A one-dimensional cluster A₂BC with contact forces

The real line holds two bosons A of mass 1, one particle B of mass 2 and one particle C of mass 2. H = Σpᵢ²/2mᵢ + Σgᵢⱼδ(xᵢ − xⱼ) over six pairs (ħ = 1), where g(AA) = −1, g(AB) = 0, g(AC) = −2 and g(BC) = −2. Is A₂BC stable, and where is the bottom E of its spectrum?

Decimal bounds, including those on the margin of stability, are rounded outwards (lower ones down, upper ones up). Percentages come from the printed bounds.

A pair of reduced mass μ has the cusp exp(−κ|x|), with κ = −μg: κ(AA) = 1 × 1/2 = 1/2, κ(AB) = 0 × 2/3 = 0, κ(AC) = 2 × 2/3 = 4/3 and κ(BC) = 2 × 1 = 2. So A₂ is bound at −½ × 1/2 × 1 = −1/4, AC is bound at −½ × 4/3 × 2 = −4/3 and BC is bound at −½ × 2 × 2 = −2.

Hall–Post: the internal kinetic energy is the sum of the pairs' relative ones with weights (mᵢ + mⱼ)/6, and each weight divides that pair's energy. That gives E ≥ −(1/4)/(1/3) − 2 × (4/3)/(1/2) − 2/(2/3) = −109/12 ≥ −9.0834.

Barta: E is at least the least Hψ/ψ of any positive ψ. The product ψ of the six cusps cancels every δ, and decays in each gap at the rate a = Σκ of the pairs spanning it. With vᵢ = −∂ᵢ ln ψ/mᵢ, the six orderings up to reflection have
ordering | a | v | Hψ/ψ = −Σ½mv² | probability, rounded to sum to 1
AABC | 11/6, 8/3, 14/3 | −11/6, −5/6, −1, 7/3 | −121/72 − 25/72 − 1 − 49/9 = −305/36 | 0.1240
AACB | 11/6, 8/3, 2 | −11/6, −5/6, 1/3, 1 | −121/72 − 25/72 − 1/9 − 1 = −113/36 | 0.2895
ABAC | 11/6, 23/6, 14/3 | −11/6, −1, −5/6, 7/3 | −121/72 − 1 − 25/72 − 49/9 = −305/36 | 0.0863
ABCA | 11/6, 23/6, 11/6 | −11/6, −1, 1, 11/6 | −121/72 − 1 − 1 − 121/72 = −193/36 | 0.2197
ACAB | 11/6, 23/6, 2 | −11/6, −1, 11/6, 1 | −121/72 − 1 − 121/72 − 1 = −193/36 | 0.2014
BAAC | 2, 23/6, 14/3 | −1, −11/6, −5/6, 7/3 | −1 − 121/72 − 25/72 − 49/9 = −305/36 | 0.0791
The least value, in AABC, ABAC and BAAC, proves E ≥ −305/36 ≥ −8.4723. The probabilities go as 1/Πa, and averaging with their unrounded values gives E ≤ −427/76 ≤ −5.6184.

The v need not be a gradient. Squaring ∂ᵢ + mᵢvᵢ proves E ≥ −max Σ½mv² whenever the separation speeds of two neighbours, before and after their exchange, add up to at least −2g: 2 for AA, 0 for AB, 4 for AC and 4 for BC. The optimum rounds to this, with v reversed and negated in mirror images.
ordering | v | Σ½mv²
AABC | −1.69, −0.69, −0.72, 1.92 | 5.8709
AACB | −2.27, −1.27, 0.21, 1.57 | 5.8919
ABAC | −1.51, −0.81, −0.78, 1.95 | 5.90285
ABCA | −1.75, −1.1, 0.9, 2.17 | 5.9057
ACAB | −2.29, −0.79, 1.73, 1.08 | 5.909
BAAC | −0.87, −1.57, −0.57, 1.93 | 5.8767
In ABCA, for instance, AB has 0.65 − 0.65 = 0 with BACA, BC has 2 + 2 = 4 with ACBA and CA has 1.27 + 2.73 = 4 with ABAC. Hence E ≥ −5.909.

For an upper bound, let the rate in a gap depend freely on the two groups that it separates: a = 2 for A–ABC, 2.4 for B–A₂C, 4.3 for C–A₂B, 3 for A₂–BC and 3.8 for AB–AC.
ordering | probability, rounded to sum to 1 | v | Σ½mv² | contacts Σga
AABC | 0.1361 | −2, −1, −0.65, 2.15 | 7.545 | −2 − 8.6 = −10.6
AACB | 0.2437 | −2, −1, 0.3, 1.2 | 4.030 | −2 − 6 − 4.8 = −12.8
ABAC | 0.1074 | −2, −0.9, −0.5, 2.15 | 7.558 | −8.6
ABCA | 0.2309 | −2, −0.9, 0.9, 2 | 5.620 | −7.6 − 4 = −11.6
ACAB | 0.1924 | −2, −0.9, 1.4, 1.2 | 5.230 | −4 − 7.6 = −11.6
BAAC | 0.0895 | −1.2, −1.4, −0.5, 2.15 | 7.168 | −3.8 − 8.6 = −12.4
The unrounded entries give E ≤ −5.7399, and sums of 3, 8 and 24 such functions, with identical particles told apart and then symmetrized, give −5.7666, −5.7926 and −5.7989 (1.3 s).

Against E ≤ −5.7989, relative gaps are 57% for Hall–Post, 46% for Barta and 1.6% for the unrounded v, whose bound is −5.8944 (10 ms). Uncertified, the optimum's multipliers (and the trial state) give probability 0.224 (0.234) to ABCA, 0.199 (0.227) to AACB and 0.182 (0.184) to ACAB, the trial state's three likeliest orderings, while ⟨δ⟩ is 1.08 (1.10) for AA, 0.97 (1.04) for AB, 1.61 (1.58) for AC and 2.13 (2.09) for BC.

The same bound on the fragments gives thresholds of at least −3.6219 for B + A₂C, at least −3.4796 for A + ABC, −9/4 for A₂ + BC, −4/3 for AB + AC and at least −0.2501 for C + A₂B. So A₂BC is stable, by at least 2.1770, or about 38% of |E|.